6 + 2 unequal charges on the sphere S² with the Gaussian core exp(−3r²)

8 classical particles lie on the unit sphere in ℝ³: 6 of kind A with charge q = 1 and 2 of kind B with charge q = 6. A pair at chord distance r has the energy qq′ times exp(−3r²). Enclose the lowest total energy E₀.

Bounds are rounded outwards (lower ones down, upper ones up). Unless stated otherwise, gaps come from the printed bounds.

With t = x·y = 1 − r²/2, two unit charges have f(t) = exp(6t − 6). The zonal polynomials of S² are P₁ = t, P₂ = (3t² − 1)/2, P₃ = (5t³ − 3t)/2, P₄ = (35t⁴ − 30t² + 3)/8, … By the addition theorem, Σ_ij z_i z_j P_k(t_ij) ≥ 0 for any weights z.

First take z = q. Then any h = Σ c_k P_k ≤ f with c₁, c₂, … ≥ 0 gives E₀ ≥ [324c₀ − 78h(1)]/2, as Σq = 18 and Σq² = 78. That is the Delsarte–Yudin problem for M = 54/13 ≈ 4.154 equal particles. If their low multipoles vanished, a particle's partners would have Σ t^j = M⟨t^j⟩ − 1, with the uniform average ⟨t^j⟩, that is −1, 0.3846, −1, … The best h of degree m touches f at the nodes t of their Gauss or Radau rule, with weights w, and proves 39 Σ w f. The table uses the unrounded t and w.
m | t (w) | f(t) | lower bound
1 | −0.317 (3.15) | 0.0003698 | 0.045
2 | −1 (0.14), −2/7 (3.02) | 6.144×10⁻⁶, 0.0004464 | 0.052

A single h touches f at the same t for all pairs, whatever their charges. Instead give pairs of the kinds a and b their own h_ab = c_ab + Σ G_k[a, b] P_k ≤ f. If the matrices G_k are positive semidefinite, each multipole term T_k = ½ Σ_ij q_i q_j G_k[a_i, a_j] P_k(t_ij) is nonnegative, and E is a constant plus Σ_pairs qq′(f − h_ab) + Σ T_k. A certificate of degree 3, checked in interval arithmetic, is
h_AA = 0.031202 + 0.08022 P₁ + 0.07623 P₂ + 0.03675 P₃
h_AB = 0.011612 + 0.02456 P₁ + 0.01832 P₂ + 0.0055 P₃
h_BB = 0.003945 + 0.00752 P₁ + 0.00441 P₂ + 0.00083 P₃
The G_k pass an exact positivity test, with determinants 6.1×10⁻⁸, 5.5×10⁻⁷, 2.5×10⁻⁷. The constant is qq′c_ab for each pair, less ½q² Σ_k G_k[a, a] for each particle:
E₀ ≥ 15 × 0.031202 + 72 × 0.011612 + 36 × 0.003945 − 3 × 0.1932 − 36 × 0.01276 = 0.407154.

Semidefinite programs give the best certificates. The middle columns are the dual optimum's nearest shell with at least 0.05 partners, as t (partners), and are uncertified.
degree | A around A | A around B | B around B | lower bound | seconds
1 | −0.029 (5) | −0.209 (6) | −0.388 (1) | 0.090 | 0.06
2 | 0.252 (3.94) | −0.01 (4.61) | −0.264 (1) | 0.280 | 0.1
3 | 0.394 (2.76) | 0.034 (4.87) | −0.245 (0.61) | 0.4078 | 0.1
4 | 0.366 (2.94) | 0.084 (4.14) | −0.176 (0.75) | 0.4249 | 0.2
7 | 0.366 (2.94) | 0.084 (4.14) | −0.176 (0.75) | 0.4249 | 0.3
14 | 0.365 (2.98) | 0.086 (4.05) | −0.175 (0.8) | 0.4250 | 0.6

The best of 800 numerical descents (point group C2v) has its nearest pairs in these ranges (up to four in a row).
pairs | t (partners) | energy of all such pairs
A around A | 0.44 to 0.38 (2.67), −0.17 (0.67), −0.64 (1.33), −0.92 (0.33) | 0.22580
A around B | 0.12 (2), 0.04 (2), −0.83 (2) | 0.19824
B around B | −0.23 (1) | 0.02232
So 0.4250 ≤ E₀ ≤ 0.4464. Relative to the upper bound, the gap is 88% with a single h of degree 2, and with matrices 80% at degree 1, 37% at 2, 8.6% at 3, 4.8% at 4, 4.8% at 7 and 4.8% at 14.

From unrounded values, the last gap comes from f − h on AA pairs (42%), f − h on AB pairs (19%), T₄ (15%), T₂ (10%) and other terms, each no larger (14% in all). In the degree-14 certificate, the top eigenvectors of G₁, G₂, …, times the charges, weight a B 1.81, 1.34, 0.62, −0.64 times as much as an A, against the charge ratio 6.